Inner projections for two particles on a sphere around a magnetic monopole, with van der Waals repulsion

Two charged particles on a sphere that is pierced evenly by six flux quanta have H = ½(π₁² + π₂²) + V, with V = 500/r⁶ along the chord r, for unit radius. The π are kinetic momenta, every Landau level is kept, and there is no Zeeman term. E is the second level with total angular momentum 0, whose states are spatially symmetric.

Bounds are rounded outwards (lower ones down, upper ones up). Gaps come from the printed numbers.

Write the state as f(r) times the free state in the lowest Landau level. On f, H = 3 + K + V, and means ⟨…⟩ have the weight r¹³ on [0, 2]. Here Krᵏ = ¼k(k + 14) rᵏ − k(k + 12) rᵏ⁻², so Kr = −13/r + (15/4)r and Kr² = −28 + 8r². Its levels are 0, 8, 18, 30, 44, … ⟨Krᵏ⟩ = 0 and ⟨r⟩ = 28/15 give ⟨r⁻¹⟩ = 7/13, ⟨r²⟩ = 7/2, ⟨r³⟩ = 112/17, ⟨r⁴⟩ = 112/9, ⟨r⁵⟩ = 448/19, ⟨r⁶⟩ = 224/5, ⟨r⁷⟩ = 256/3, ⟨r⁸⟩ = 1792/11, ⟨r⁹⟩ = 7168/23 and ⟨r¹⁰⟩ = 1792/3.

Schwarz's inequality gives V ≥ |g⟩⟨g|/⟨g²/V⟩ for any g. Choosing g = (K − ε)f makes this weaker repulsion solvable: it lifts as many of K's levels above ε as the quadratic form G = ⟨fg⟩ + ⟨g²/V⟩ has negative directions. Try f = 1 − (2/7)r², with Kf = 8 − (16/7)r² and 1/V = r⁶/500:
⟨f²⟩ = ⟨1 − (4/7)r² + (4/49)r⁴⟩ = 1 − 2 + 64/63 = 1/63
⟨r⁶f²⟩ = ⟨r⁶ − (4/7)r⁸ + (4/49)r¹⁰⟩ = 224/5 − 1024/11 + 1024/21 = 544/1155.
So G = (136/144375)(ε − 8)² − (1/63)(ε − 8), negative from 8.000 to 24.850. K's next level is 18, so this proves only E − 3 ≥ 18.

At ε = 25.92, two of three levels must be lifted:
f = 1 − 1.0769r + 0.28916r²
g = 13.9997/r − 34.01648 + 23.874873r − 5.1817472r²
⟨fg⟩ ≈ −0.001337
⟨g²/V⟩ ≈ 0.0004982;
f = 1 − 1.2311r + 0.36974r²
g = 16.0043/r − 36.27272 + 27.293487r − 6.6257408r²
⟨fg⟩ ≈ −0.00273431
⟨g²/V⟩ ≈ 0.00273401.
G ≈ [[−0.0008388, 1.95×10⁻⁷], [1.95×10⁻⁷, −0.00000030]] is negative definite, so E − 3 ≥ 25.92. Bazley's projection on 2, 3, 4, 8 and 16 of K's eigenfunctions gives 18.000, 26.139, 26.344, 26.3567687 and 26.356776786.

Building f from the first n of 1, r, r², …, with Rayleigh–Ritz in the same, encloses E − 3. Gaps are relative to V's shift of this level, about 18.4.
n | lower | upper | gap | time
3 | 25.92 | 31.60 | 31% | 20 ms
4 | 26.20 | 27.23 | 5.6% | 20 ms
6 | 26.35652 | 26.35718 | 0.0036% | 20 ms
8 | 26.356766 | 26.356791 | 0.00014% | 30 ms
12 | 26.356776756 | 26.356776832 | 4.1×10⁻⁷% | 70 ms
So, with Bazley's lower bound, 29.356776786 ≤ E ≤ 29.356776832.